The ground-state spin of Ni₆Cr₄ as a polyhedron of 4 triangles and 4 pentagons

Sites 1…6 are Ni²⁺ (s = 1); sites 7, 8, 9, 10 are Cr³⁺ (s = 3/2). H = Σ J Sᵢ·Sⱼ over 16 bonds (model values, cm⁻¹):
J = 12 on 2–3, 5–6
J = 8 on 2–8, 3–10, 6–7, 7–8, 7–9, 7–10, 8–9, 9–10
J = −8 on 1–2, 3–4
J = −4 on 1–5, 1–6, 4–5, 4–6
Without diagonalizing, which total spin from 0 to 12 has the least energy E(S)? M is the total Sᶻ.

Bounds are rounded outwards (lower ones down, upper ones up). Differences and the percentage come from the printed bounds.

Lieb–Mattis fails on the loop 1–5–6–1, with its 1 antiferromagnetic bond. A best collinear state turns 3, 4, 5, 7, 9 down and frustrates 1–5, 2–8, 4–6, 7–9, for an energy −182 + 2×38 = −106 and |M| = 0. Others tie with it at |M| = 4.

S(A) sums the spins on the sites A, and a ⊗ b → c gives the sizes of two spins and of their sum. In a coupled state Sᵢ acts as gᵢS(A) (projection theorem), with g = 1 at first. Joining A to B adds the energy K times the product S(A)·S(B), where K = Σ J gᵢgⱼ over the bonds between them:
  Align S(1,2) to 2: g = 1/2, inner bonds −8×1 = −8.
  Align S(3,4) to 2: g = 1/2, inner bonds −8×1 = −8.
  Align S(5,7) to 5/2: g = 2/5 for s = 1 and 3/5 for s = 3/2.
  Align S(8,10) to 3: g = 1/2.
  S(1,2) with S(3,4), 2 ⊗ 2 → 1: product (2 − 6 − 6)/2 = −5, K = 12×(1/2)×(1/2) = 3, energy −15; g scales by 1/2 and 1/2.
  S(5,7) with S₆, 5/2 ⊗ 1 → 3/2: product (3.75 − 8.75 − 2)/2 = −3.5, K = 12×(2/5) + 8×(3/5) = 9.6, energy −33.6; g scales by (8.75 − 3.5)/3.75 = 7/5 and −2/5.
  S(8,10) with S₉, 3 ⊗ 3/2 → 3/2: product (3.75 − 12 − 3.75)/2 = −6, K = 2×8×(1/2) = 8, energy −48; g scales by (12 − 6)/3.75 = 8/5 and −3/5.
  S(1,2,3,4) with S(5,6,7), 1 ⊗ 3/2 → 5/2: product (8.75 − 2 − 3.75)/2 = 1.5, K = −2×4×(1/4)×(14/25) − 2×4×(−2/5)×(1/4) = −0.32, energy −0.48; g scales by (2 + 1.5)/8.75 = 2/5 and 3/5.
  S(1…7) with S(8,9,10), 5/2 ⊗ 3/2 → 1: product (2 − 8.75 − 3.75)/2 = −5.25, K = 2×8×(1/10)×(4/5) + 2×8×(63/125)×(4/5) + 8×(−3/5)×(63/125) = 5.312, energy −27.888.
So min E ≤ −2×8 − 15 − 33.6 − 48 − 0.48 − 27.888 = −140.968, with S = 1. A matrix-product state certifies E(1) ≤ −149.78. Any sector with a lower bound above that is out.

Split H − 37M into solvable pieces, whose minima add up to a lower bound. M′ is a piece's own M:
  −8 S₁·S₂ is least at 1 ⊗ 1 → 2: 8×(−1) = −8; likewise S₃·S₄
  −4 S₁·S₅ is least at 1 ⊗ 1 → 2: 4×(−1) = −4; likewise S₄·S₅
  −4 S₁·S₆ is least at 1 ⊗ 1 → 2: 4×(−1) = −4; likewise S₄·S₆
  12 S₂·S₃ − 23M′ is least at 1 ⊗ 1 → 1: 12×(−1) − 23×1 = −35
  7 S₂·S₈ − 11M′ is least at 1 ⊗ 3/2 → 3/2: 7×(−1) − 11×(3/2) = −23.5; likewise S₃·S₁₀
  12 S₅·S₆ − 23M′ is least at 1 ⊗ 1 → 1: 12×(−1) − 23×1 = −35
  2 S₆·S₇ − 2M′ is least at 1 ⊗ 3/2 → 1/2: 2×(−2.5) − 2×(1/2) = −6
  2 S₈·S₉ − 4M′ is least at 3/2 ⊗ 3/2 → 1: 2×(−2.75) − 4×1 = −9.5; likewise S₉·S₁₀
  3 S₇·S(6,8) − 6M′ is least at 3/2 ⊗ 5/2 → 1: 3×(−5.25) − 6×1 = −21.75; likewise S₇·S(6,10)
  S₈·S(2,9) − 3M′ is least at 3/2 ⊗ 5/2 → 2: −3.25 − 3×2 = −9.25; likewise S₁₀·S(3,9)
  2 S(7,8,9)² − 10M′ is least at spin 3/2: 2×3.75 − 10×(3/2) = −7.5; likewise S(7,9,10)²
  S(7,9)·S(8,10) − 3M′ is least at 3 ⊗ 3 → 2: −9 − 3×2 = −15
Bonds in several pieces get their full J: 7 + 1 = 8 on 2–8; 2×3 + 2 = 8 on 6–7; 4 + 3 + 1 = 8 on 7–8; 2×4 = 8 on 7–9; 4 + 2 + 2×1 = 8 on 8–9 (and bonds equivalent by symmetry). The pieces' fields total 0 on 1, 4; 23 + 11 + 3 = 37 on 2, 3; 23 on 5; 23 + 2×6 + 2 = 37 on 6; 2×10 + 2×6 + 3 + 2 = 37 on 7; 11 + 10 + 6 + 4 + 2×3 = 37 on 8, 10; 2×10 + 2×4 + 3×3 = 37 on 9. The field missing on single spins costs at most 2×37×1 + 14×1 = 88. Subtract the squares' s(s+1) terms, 45. The sum is −2×8 − 2×4 − 2×4 − 35 − 2×23.5 − 35 − 6 − 2×9.5 − 2×21.75 − 2×9.25 − 2×7.5 − 15 − 88 − 45 = −399, so at M = S, E(S) ≥ −399 + 37S. That reaches −149.78 at S ≈ 6.74, and excludes S ≥ 7.

A moment bound minimizes ⟨H⟩ requiring only ⟨O†O⟩ ≥ 0 for spin polynomials O of a given degree (at degree 3, scalars and vectors on connected sites), and that S² acts as S(S+1) in the moments used. Optimality adds two facts about a sector's lowest state: ⟨[H, Sᵢ·Sⱼ×Sₖ]⟩ = 0, and ⟨[O, [H, O]]⟩ ≥ 0 for O = Σ c Sᵢ·Sⱼ. Certified bounds on E(S) (costs are for S = 1), with a dash where one wasn't run:
S | multiplets | degree 1 (27 moments, <0.1 s) ≥ | degree 2 (576, 0.5 s) ≥ | + optimality (576, 1 s) ≥ | + degree 3 (2882, 13 s) ≥ | trial ≤
0 | 1220 | −204.35 | −151.99 | −151.53 | −149.96 | −149.03
1 | 3321 | −207.23 | −153.08 | −152.56 | −150.90 | −149.78
2 | 4551 | −207.70 | −153.04 | −152.43 | −150.60 | −149.67
3 | 4733 | −206.48 | −151.00 | −150.37 | −148.62 | −147.94
4 | 4065 | −203.17 | −144.26 | – | – | –
5 | 2964 | −196.88 | −132.66 | – | – | –
6 | 1848 | −186.70 | −116.01 | – | – | –
The spins not listed are already excluded.

Degree 1 removes none; degree 2 removes S = 4, 5 and 6; optimality removes none; degree 3 removes S = 3. E(1) is enclosed to 1.12 cm⁻¹ (0.75% of 149.78). The bounds don't decide among S = 0, 1 and 2. The trial energy for S = 2 is 0.11 cm⁻¹ above that for 1, and E(2) is enclosed to 0.93.

Uncertified mean ⟨Sᶻᵢ⟩ at M = S = 1 in the last relaxation (trial state in brackets): 0.27 (0.20) on {1,4}, 0.15 (0.16) on {2,3}, 0.47 (0.47) on {5}, −0.29 (−0.32) on {6}, 0.52 (0.62) on {7}, −0.49 (−0.58) on {8,10}, 0.45 (0.65) on {9}. Over all sites they add up to M, apart from rounding.